Extinction rate of a population with one-way infection, erosion and triplet annihilation

Each site of an infinite chain is empty (0) or holds a particle (1). Strings of adjacent sites change as follows:
1 → 0 at rate 1
10 → 11 at rate 1
10 → 00 and 01 → 00 at rate 2 each
111 → 000 at rate 0.75
Bound the gap α above the empty state: the supremum of the rates at which the mean particle number decays exponentially from every finite start.

Bounds are rounded outwards (lower ones down, upper ones up). Percentages come from the printed bounds.

Let [w] count the occurrences of a pattern w, with * for any site, and let a prime denote the expected rate of change. Empty sites can be eliminated, as in [10] = [1] − [11]. Then
[1]′ = −4[1] + 3[11] − 2.25[111]
[11]′ = [1] − 7[11] + [1*1] + 1.5[111] − 1.5[1111]
[1*1]′ = [11] − 10[1*1] + 2.25[111] + [1**1] + 2[1*11] + [11*1] − 1.5[1111] − 0.75[1*111] − 0.75[111*1]
[111]′ = [11] + [1*1] − 9.75[111] + [1*11] + 1.5[1111] − 1.5[11111]

Lower bounds. These equations need not close. It is enough to find a combination F, at least a multiple of the particle number, with F′ ≤ −γF in every finite configuration; then α ≥ γ.
- F = [1] has F′ = −4[1] + 3[11] − 2.25[111]. On the configurations 1, 11, 101, 111, 1001, 1011, 1101, 1111, −F′/F is 4.00, 2.50, 4.00, 2.75, 4.00, 3.00, 3.00, 2.88. In general −F′ − 2.5F = 1.5[010] + 0.75[111] ≥ 0, so α ≥ 2.5.
- F = 12[1] + 7[11] has F′ = −41[1] − 13[11] + 7[1*1] − 16.5[111] − 10.5[1111]. On the configurations 1, 11, 101, 111, 1001, 1011, 1101, 1111, −F′/F is 3.42, 3.06, 3.13, 3.17, 3.42, 3.00, 3.00, 3.37. In general −F′ − 2.83F = 0.04[1] + 0.19[11] + 7[001] + 9.5[111] + 10.5[1111] ≥ 0, so α ≥ 2.83.
- F = 12[1] + 9[11] + [1*1] − 2[111] = 12[1] + 8[11] + [011] + [101] has F′ = −39[1] − 28[11] − 3[1*1] + 8.25[111] + [1**1] + [11*1] − 18[1111] − 0.75[1*111] − 0.75[111*1] + 3[11111]. On the configurations 1, 11, 101, 111, 1001, 1011, 1101, 1111, −F′/F is 3.25, 3.21, 3.24, 3.17, 3.21, 3.20, 3.17, 3.36. In general −F′ − 3.11F = 0.13[1] + 0.36[001] + 0.19[010] + 0.92[111] + [0001] + 0.25[0011] + 1.25[0101] + 13[1111] + 0.75[00110] + 0.75[01100] + 1.5[01111] ≥ 0, so α ≥ 3.11.

Upper bounds. Ending the process once its particles span more than 3 sites only speeds the decay. The shapes 1, 11, 101, 111 then have the generator G = [[−6,1,0,0], [6,−7,0,1], [10,0,−12,1], [0,6,1,−8.75]]. The vector f = (2, 5, 3, 6) has −Gf = (7, 17, 10, 19.5) ≤ 3.50f, so α ≤ 3.50. Widths 2, 4, 6, 9, 12 with f optimized give 4.00, 3.274, 3.2275, 3.22526, 3.22524 (the last in 4 s).

An F with F′ ≥ −γF likewise gives α ≤ γ. Linear programs over the patterns up to each length, verified in integers, give:
length | α ≥ | α ≤ | seconds
1 | 2.50 | 4.00 | 0.2
2 | 2.83 | 3.68 | 0.2
3 | 3.142 | 3.285 | 0.2
4 | 3.214 | 3.2277 | 0.2
5 | 3.2227 | 3.22532 | 0.3
6 | 3.22476 | 3.22524 | 0.7
8 | 3.22521 | 3.22524 | 21

So 3.22521 ≤ α ≤ 3.22524, a width of under 0.001% of the upper bound. Counts of single sites reach 78% of the upper bound.